A wire network of eight cells at flux 1/4 per square

· 1 1 · ·
· 2 3 · ·
4 2 5 · ·
4 6 7 7 7
· · · 8 ·

Equal digits mark the unit squares of one cell, and thin wires follow the cells' outlines. With f = 1/4 flux quanta per square, bound the lowest eigenvalue λ of (−i d/ds − a)², where a is the vector potential along a wire and junctions are Kirchhoff. In a superconductor, λ sets the Little–Parks shift of Tc.

Bounds are rounded outwards (lower ones down, upper ones up). Percentages come from the printed bounds.

From the picture's lower left corner, the junctions are at A(1, 4), B(2, 4), C(3, 4), D(1, 3), E(2, 3), F(3, 3), G(1, 2), H(2, 2), I(3, 2), J(1, 1), K(2, 1), L(3, 1), M(4, 1). A ring of length P whose flux is δ from an integer costs at least (2πδ/P)². Share out each wire's kinetic energy among rings:

cells enclosed | wires | P | flux | level | share | share×level ≥
1 | AB AC BC | 6 | 1/2 | π²/36 | 1/4 | 0.0685
2 | AB AD BE DG EH GH | 6 | 1/2 | π²/36 | 1/4 | 0.0685
3 | BC BE CF EF | 4 | 1/4 | π²/64 | 1/4 | 0.0385
4 | DG DJ GJ | 6 | 1/2 | π²/36 | 1/4 | 0.0685
5 | EF EH FI HI | 4 | 1/4 | π²/64 | 1/4 | 0.0385
6 | GH GJ HK JK | 4 | 1/4 | π²/64 | 1/4 | 0.0385
8 | LM LM′ | 4 | 1/4 | π²/64 | 1/4 | 0.0385
4, 6, 7 | DG DJ GH HI IM JK KL LM | 14 | 3/2 | π²/196 | 1/2 | 0.0251
3, 5, 7, 8 | BC BE CF EH FI HK IM KL LM′ | 14 | 3/2 | π²/196 | 1/2 | 0.0251

No wire's shares may exceed 1 in all, and each wire collects share×level from every ring through it. The phase θ is for later.

wire | cells beside it | ℓ | θ = 2πf∫x dy | share used | cost per probability
AB | 1, 2 | 1 | 0 | 1/2 | 0.0685 + 0.0685 = 0.1370
AC | 1 | 4 | −π | 1/4 | 0.0685
AD | 2 | 1 | −π/2 | 1/4 | 0.0685
BC | 1, 3 | 1 | 0 | 1 | 0.0685 + 0.0385 + 0.0251 = 0.1321
BE | 2, 3 | 1 | −π | 1 | 0.0685 + 0.0385 + 0.0251 = 0.1321
CF | 3 | 1 | −3π/2 | 3/4 | 0.0385 + 0.0251 = 0.0636
DG | 2, 4 | 1 | −π/2 | 1 | 0.0685 + 0.0685 + 0.0251 = 0.1621
DJ | 4 | 4 | 0 | 3/4 | 0.0685 + 0.0251 = 0.0936
EF | 3, 5 | 1 | 0 | 1/2 | 0.0385 + 0.0385 = 0.0770
EH | 2, 5 | 1 | −π | 1 | 0.0685 + 0.0385 + 0.0251 = 0.1321
FI | 5 | 1 | −3π/2 | 3/4 | 0.0385 + 0.0251 = 0.0636
GH | 2, 6 | 1 | 0 | 1 | 0.0685 + 0.0385 + 0.0251 = 0.1321
GJ | 4, 6 | 1 | −π/2 | 1/2 | 0.0685 + 0.0385 = 0.1070
HI | 5, 7 | 1 | 0 | 3/4 | 0.0385 + 0.0251 = 0.0636
HK | 6, 7 | 1 | −π | 3/4 | 0.0385 + 0.0251 = 0.0636
IM | 7 | 4 | −5π/2 | 1 | 0.0251 + 0.0251 = 0.0502
JK | 6 | 1 | 0 | 3/4 | 0.0385 + 0.0251 = 0.0636
KL | 7 | 1 | 0 | 1 | 0.0251 + 0.0251 = 0.0502
LM | 7, 8 | 1 | 0 | 3/4 | 0.0385 + 0.0251 = 0.0636
LM′ | 8 | 3 | π/2 | 3/4 | 0.0385 + 0.0251 = 0.0636

The cheapest wire bounds the whole, so λ ≥ 0.0502, set by IM and KL. From above, London's trial state has constant modulus. If its phase winds (1, 1, 0, 0, 0, 0, 1, 0) times around the cells, its loop currents 2πj obey Kirchhoff's equations, with lengths as resistances and winding − flux as the source:

6j₁ − j₂ − j₃ = 1 − 1/2
−j₁ + 6j₂ − j₃ − j₄ − j₅ − j₆ = 1 − 1/2
−j₁ − j₂ + 4j₃ − j₅ = −1/4
−j₂ + 6j₄ − j₆ = −1/2
−j₂ − j₃ + 4j₅ − j₇ = −1/4
−j₂ − j₄ + 4j₆ − j₇ = −1/4
−j₅ − j₆ + 8j₇ − j₈ = 1 − 3/4
−j₇ + 4j₈ = −1/4

Thus j ≈ (0.0857, 0.0557, −0.0414, −0.0854, −0.0569, −0.0679, 0.0081, −0.0605), and Σj×(right side) ≈ 0.1721. Times 4π², over the total length 31, this gives λ ≤ 0.2192. The windings (0, 1, 0, 1, 0, 0, 1, 0) give the next-lowest value, 0.2272.

Solving on each wire gives an exact count. The levels below k² number Σ⌊kℓ/π⌋ plus the negative pivots of the Hermitian matrix with diagonal Σ cot kℓ and off-diagonals −Σexp(iθ)/sin kℓ.

Here every kℓ is below π, so only the pivots count.

k | pivots, A to M | count
0.3785 | 5.09, 6.10, 4.12, 3.31, 6.00, 4.48, 5.27, 7.39, 2.51, 3.94, 4.27, 3.78, 0.0021 | 0
0.3786 | 5.08, 6.10, 4.11, 3.30, 6.00, 4.47, 5.27, 7.39, 2.51, 3.94, 4.26, 3.78, −3.6×10⁻⁵ | 1

The count gives 0.143262 ≤ λ ≤ 0.143338. The rings reach 35% of that upper bound, and London's exceeds it by 53%.

The three methods at this and other fields:

flux f | rings' bound, best shares | λ | London's bound | windings
1/20 | 0.0157 | 0.0293 to 0.0294 | 0.0298 | (0, 0, 0, 0, 0, 0, 0, 0)
1/10 | 0.0466 | 0.0987 to 0.0988 | 0.119 | (0, 0, 0, 0, 0, 0, 0, 0)
1/5 | 0.0609 | 0.130 to 0.131 | 0.176 | (0, 1, 0, 0, 0, 0, 1, 0)
1/4 | 0.0503 | 0.143262 to 0.143338 | 0.220 | (1, 1, 0, 0, 0, 0, 1, 0)
3/10 | 0.0685 | 0.158 to 0.159 | 0.199 | (1, 1, 0, 1, 0, 0, 1, 0)
2/5 | 0.0512 | 0.154 to 0.155 | 0.267 | (1, 1, 0, 1, 1, 0, 1, 0)
1/2 | 0.0794 | 0.129 to 0.130 | 0.300 | (1, 1, 0, 1, 1, 1, 1, 1)